Proving Temple's hypothesis for ¹Σ⁺, ³Σ⁺, ³Π and ¹Π in BeHe⁴⁺ at R = 1.25 bohr

Two electrons move in the continuum around fixed nuclei: Be and He are a distance R apart, where R = 1.25. In atomic units Ĥ = h₁ + h₂ + 1/r₁₂, with h = −∇²/2 − 4/r_Be − 2/r_He. Energies omit the nuclear repulsion, 8/1.25 = 6.4. The point group is C∞v, of whose rotations about the z axis only multiples of 45° are used to sort the states. In each of the sectors ¹Σ⁺ (totally symmetric), ³Σ⁺, ³Π (transforming like x) and ¹Π, the levels are E₀ ≤ E₁ ≤ …, with each multiplet counted once. How much repulsion must a bound on E₁ keep for Temple's inequality to bound E₀?

Bounds are rounded outwards (lower ones and ρ down, upper ones up). Gaps and widths come from the printed numbers, and the gaps are rounded up.

For a normalized ψ of K symmetrized correlated Gaussians, λ = ⟨Ĥ⟩ is an upper bound and r = (Ĥ − λ)ψ is the residual. If λ < ρ ≤ E₁, then (Ĥ − E₀)(Ĥ − ρ) ≥ 0, which gives Temple's E₀ ≥ λ − ‖r‖²/(ρ − λ). Even with half its kinetic energy, h is certified to stay above −18.6. So with T the electrons' kinetic energy and any s > 0, Ĥ + c ≥ (T + s)/2 for c = 37.2 + s/2. Dividing the product by Ĥ + c discounts the residual's short wavelengths, and gives the weighted bound E₀ ≥ λ − μ(ρ + c)/(ρ − λ) for a certified μ ≥ 2⟨r|(T + s)⁻¹|r⟩. Both norms are rounded up far enough to cover the rounding of λ.

The states of h below −0.87 are counted by the eigenvalues above 1 of its Birman–Schwinger kernel. Expanding that in 1300 Sturmians, with a bound on the rest, shows that eigenvalue number 31 is at most 0.97, so there are only 30: 10×σ + 6×π + 3×δ + φ. Gaussian orbitals |i⟩ approximate those, and 7×σ + 4×π + δ more, marked °, allow for correlation. Bounds on their residuals prove h ≥ Σ eᵢ|i⟩⟨i| − 0.87(1 − P), where P projects on all 47. These are the main ones used below, with their radius about the centre of charge, their mean inverse distance from each kind of centre (which shows where they sit) and their e:

orbital | √⟨r²⟩ | ⟨1/r_Be⟩ | ⟨1/r_He⟩ | e
1σ | 0.586 | 3.98 | 0.82 | −9.621
2σ | 0.990 | 1.02 | 2.15 | −5.060
1π | 1.22 | 1.07 | 0.77 | −3.391
3σ | 1.60 | 1.07 | 0.53 | −3.001
4σ | 1.5 | 0.94 | 1.04 | −2.464
5σ | 2.3 | 0.55 | 0.74 | −2.060
2π | 1.9 | 0.66 | 0.71 | −2.050
3π | 2.7 | 0.53 | 0.43 | −1.656
6σ | 3.2 | 0.52 | 0.33 | −1.497
4π | 3.1 | 0.39 | 0.40 | −1.159
5π | 3.7 | 0.37 | 0.38 | −1.139
10σ | 5.3 | 0.31 | 0.22 | −0.900
11σ° | 2.7 | 0.67 | 0.75 | −0.706
7π° | 2.8 | 0.76 | 0.59 | −0.459
8π° | 2.3 | 0.76 | 1.16 | −0.180
13σ° | 2.7 | 0.98 | 0.70 | −0.169
15σ° | 1.0 | 2.19 | 2.21 | 3.200
10π° | 0.92 | 2.79 | 0.79 | 4.278

Without repulsion a configuration has its bare energy, the sum of its e. A state with an electron outside P is only known to lie above −9.621 − 0.87 = −10.491, a ceiling on every bound from these orbitals. Bazley's projection restores part of the repulsion: by Cauchy–Schwarz, 1/r₁₂ is at least the operator that is (Q r₁₂ Q)⁻¹ on a set Q of configurations and 0 elsewhere, so that replacement lowers every level. A bound is set either by an eigenvalue of the matrix inside Q or by something left outside. Q starts from the lowest two configurations. Each later step adds the lowest one outside if that holds the bound down, and otherwise the one that gains most at that step. The first few give a certificate: with their bare energies D on a diagonal and a rounded matrix M ≥ Q r₁₂ Q, completing squares in D + M⁻¹ − x leaves as many negative ones as there are eigenvalues below x. That is done with the exact M⁻¹ and shown rounded, without terms under 0.0005, and rounding M and x can leave it a little below the table's row for the same configurations. The conclusions use each table's last row, and not these short certificates. Each table also shows how far below λ the two bounds on E₀ fall with that ρ, rounded up.

¹Σ⁺ has 17·18/2 (σ⊗σ) + 10·11/2 (π⊗π) + 4·5/2 (δ⊗δ) + 1·2/2 (φ⊗φ) = 219 configurations. With K = 128 (5.8 s), λ = −16.9201368, ‖r‖² = 1.43, s = 10, c = 42.2 and μ = 4.44×10⁻⁶.

added to Q | its bare energy | ρ set by | ρ | ρ − λ | Temple gap | weighted gap
nothing |  | 1σ 2σ | −14.681 | 2.2391368 | 0.639 | 0.0000546
(1σ)² | −9.621 − 9.621 = −19.242 | 1σ 2σ | −14.681 | 2.2391368 | 0.639 | 0.0000546
1σ 2σ | −9.621 − 5.060 = −14.681 | Q's matrix | −13.849 | 3.0711368 | 0.466 | 0.0000410
1σ 4σ | −9.621 − 2.464 = −12.085 | Q's matrix | −13.826 | 3.0941368 | 0.463 | 0.0000408
1σ 5σ | −9.621 − 2.060 = −11.681 | Q's matrix | −13.814 | 3.1061368 | 0.461 | 0.0000406
1σ 15σ° | −9.621 + 3.200 = −6.421 | Q's matrix | −13.807 | 3.1131368 | 0.460 | 0.0000405
1σ 11σ° | −9.621 − 0.706 = −10.327 | Q's matrix | −13.799 | 3.1211368 | 0.459 | 0.0000405
all 219 |  | Q's matrix | −13.716 | 3.2041368 | 0.447 | 0.0000395

Dropping the repulsion already gives ρ > λ. For the first three, with x = −13.828:

rows of M | rows of M⁻¹, to four decimals | diagonal of D + M⁻¹ − x
0.553  −0.114  −0.046 | 1.8543  0.1878  0.0873 | −3.5597
−0.114  1.239  −0.244 | 0.1878  0.8528  0.1443 | −0.0002
−0.046  −0.244  1.502 | 0.0873  0.1443  0.6919 | 2.4349

The quadratic form is about −3.560(v₁ − 0.053v₂ − 0.025v₃)² + 2.437(v₃ + 0.061v₂)² + 0.0006v₂². Outside Q nothing is below 1σ 3σ at −12.622, so E₁ ≥ −13.828, against the table's −13.826.

³Σ⁺ has 17·16/2 (σ⊗σ) + 10·9/2 (π⊗π) + 4·3/2 (δ⊗δ) = 187 configurations. With K = 256 (18 s), λ = −13.8287639, ‖r‖² = 0.964, s = 10, c = 42.2 and μ = 3.52×10⁻⁶.

added to Q | its bare energy | ρ set by | ρ | ρ − λ | Temple gap | weighted gap
nothing |  | 1σ 3σ | −12.622 | 1.2067639 | 0.799 | 0.0000863
1σ 2σ | −9.621 − 5.060 = −14.681 | 1σ 3σ | −12.622 | 1.2067639 | 0.799 | 0.0000863
1σ 3σ | −9.621 − 3.001 = −12.622 | 1σ 4σ | −12.085 | 1.7437639 | 0.553 | 0.0000608
1σ 4σ | −9.621 − 2.464 = −12.085 | Q's matrix | −11.906 | 1.9227639 | 0.502 | 0.0000555
1σ 6σ | −9.621 − 1.497 = −11.118 | Q's matrix | −11.887 | 1.9417639 | 0.497 | 0.0000550
1σ 13σ° | −9.621 − 0.169 = −9.790 | Q's matrix | −11.878 | 1.9507639 | 0.495 | 0.0000548
1σ 10σ | −9.621 − 0.900 = −10.521 | Q's matrix | −11.867 | 1.9617639 | 0.492 | 0.0000545
all 187 |  | Q's matrix | −11.830 | 1.9987639 | 0.483 | 0.0000535

Dropping the repulsion already gives ρ > λ. For the first three, with x = −11.907:

rows of M | rows of M⁻¹, to four decimals | diagonal of D + M⁻¹ − x
1.300  −0.065  −0.202 | 0.7876  0.0412  0.1052 | −1.9864
−0.065  1.400  −0.062 | 0.0412  0.7177  0.0344 | 0.0027
−0.202  −0.062  1.537 | 0.1052  0.0344  0.6658 | 0.4878

The quadratic form is about −1.986(v₁ − 0.021v₂ − 0.053v₃)² + 0.493(v₃ + 0.074v₂)² + 0.0009v₂². Outside Q nothing is below 1σ 5σ at −11.681, so E₁ ≥ −11.907, against the table's −11.906.

³Π has 17·10 (σ⊗π) + 10·4 (π⊗δ) + 4·1 (δ⊗φ) = 214 configurations. With K = 256 (28 s), λ = −12.106023, ‖r‖² = 1.42, s = 10, c = 42.2 and μ = 1.02×10⁻⁵. This ψ also reaches ³Φ, which Bazley's bound puts above −10.491.

added to Q | its bare energy | ρ set by | ρ | ρ − λ | Temple gap | weighted gap
nothing |  | 1σ 2π | −11.671 | 0.435023 | 3.27 | 0.000716
1σ 1π | −9.621 − 3.391 = −13.012 | 1σ 2π | −11.671 | 0.435023 | 3.27 | 0.000716
1σ 2π | −9.621 − 2.050 = −11.671 | 1σ 3π | −11.277 | 0.829023 | 1.72 | 0.000381
1σ 3π | −9.621 − 1.656 = −11.277 | Q's matrix | −11.128 | 0.978023 | 1.46 | 0.000325
1σ 5π | −9.621 − 1.139 = −10.760 | Q's matrix | −11.115 | 0.991023 | 1.44 | 0.000320
1σ 7π° | −9.621 − 0.459 = −10.080 | Q's matrix | −11.104 | 1.002023 | 1.42 | 0.000317
1σ 8π° | −9.621 − 0.180 = −9.801 | Q's matrix | −11.100 | 1.006023 | 1.42 | 0.000316
all 214 |  | Q's matrix | −11.079 | 1.027023 | 1.39 | 0.000310

Dropping the repulsion already gives ρ > λ. For the first three, with x = −11.129:

rows of M | rows of M⁻¹, to four decimals | diagonal of D + M⁻¹ − x
1.242  −0.190  −0.313 | 0.8424  0.0778  0.1007 | −1.0406
−0.190  1.891  0.128 | 0.0778  0.5378  −0.0177 | −0.0042
−0.313  0.128  2.520 | 0.1007  −0.0177  0.4102 | 0.2622

The quadratic form is about −1.041(v₁ − 0.075v₂ − 0.097v₃)² + 0.272(v₃ − 0.037v₂)² + 0.0013v₂². Outside Q nothing is below 1σ 4π at −10.780, so E₁ ≥ −11.129, against the table's −11.128.

¹Π has 17·10 (σ⊗π) + 10·4 (π⊗δ) + 4·1 (δ⊗φ) = 214 configurations. With K = 256 (31 s), λ = −12.013051, ‖r‖² = 1.19, s = 10, c = 42.2 and μ = 1.32×10⁻⁵. This ψ also reaches ¹Φ, which Bazley's bound puts above −10.491.

added to Q | its bare energy | ρ set by | ρ | ρ − λ | Temple gap | weighted gap
nothing |  | 1σ 2π | −11.671 | 0.342051 | 3.48 | 0.001179
1σ 1π | −9.621 − 3.391 = −13.012 | 1σ 2π | −11.671 | 0.342051 | 3.48 | 0.001179
1σ 2π | −9.621 − 2.050 = −11.671 | 1σ 3π | −11.277 | 0.736051 | 1.62 | 0.000555
1σ 3π | −9.621 − 1.656 = −11.277 | Q's matrix | −11.118 | 0.895051 | 1.33 | 0.000459
1σ 5π | −9.621 − 1.139 = −10.760 | Q's matrix | −11.104 | 0.909051 | 1.31 | 0.000452
1σ 7π° | −9.621 − 0.459 = −10.080 | Q's matrix | −11.091 | 0.922051 | 1.30 | 0.000446
1σ 10π° | −9.621 + 4.278 = −5.343 | Q's matrix | −11.084 | 0.929051 | 1.29 | 0.000443
all 214 |  | Q's matrix | −11.062 | 0.951051 | 1.26 | 0.000433

Dropping the repulsion already gives ρ > λ. For the first three, with x = −11.119:

rows of M | rows of M⁻¹, to four decimals | diagonal of D + M⁻¹ − x
1.166  −0.215  −0.343 | 0.9107  0.0966  0.1200 | −0.9823
−0.215  1.881  0.118 | 0.0966  0.5434  −0.0124 | −0.0086
−0.343  0.118  2.508 | 0.1200  −0.0124  0.4157 | 0.2577

The quadratic form is about −0.982(v₁ − 0.098v₂ − 0.122v₃)² + 0.272(v₃ − 0.002v₂)² + 0.0009v₂². Outside Q nothing is below 1σ 4π at −10.780, so E₁ ≥ −11.119, against the table's −11.118.

Below, E₀ is enclosed by λ and the smallest gap. Separate Ritz calculations bound E₁ from above. The width of E₀'s enclosure is given relative to the ionization energy (the ion's ground energy, from a separate trial function, less this level's upper bound: −9.620 + 16.920 = 7.300 for ¹Σ⁺, −9.620 + 13.828 = 4.208 for ³Σ⁺, −9.620 + 12.106 = 2.486 for ³Π, −9.620 + 12.013 = 2.393 for ¹Π).

sector | leading configurations of E₀ → E₁ (uncertified) | E₀ | width | E₁ | E₁ − E₀
¹Σ⁺ | (1σ)² (97%) → 1σ 2σ (97%) | [−16.9201763, −16.9201368] | 0.00054% | [−13.716, −13.686] | [3.204, 3.235]
³Σ⁺ | 1σ 2σ (99%) → 1σ 3σ (96%) | [−13.8288174, −13.8287639] | 0.0013% | [−11.83, −11.823] | [1.998, 2.006]
³Π | 1σ 1π (96%) → 1σ 2π (94%) | [−12.106333, −12.106023] | 0.012% | [−11.079, −11.065] | [1.027, 1.042]
¹Π | 1σ 1π (93%) → 1σ 2π (91%) | [−12.013484, −12.013051] | 0.018% | [−11.062, −11.043] | [0.951, 0.971]

The second Ritz value of ψ's Gaussians, −13.679 in ¹Σ⁺, −11.804 in ³Σ⁺, −11.061 in ³Π and −11.036 in ¹Π, is above E₁ and would be a false ρ. The lowest triplet is ³Σ⁺, as the same methods give ³Π ≥ −12.106333, ³Δ ≥ −10.901 and at least −10.491 in every other sector.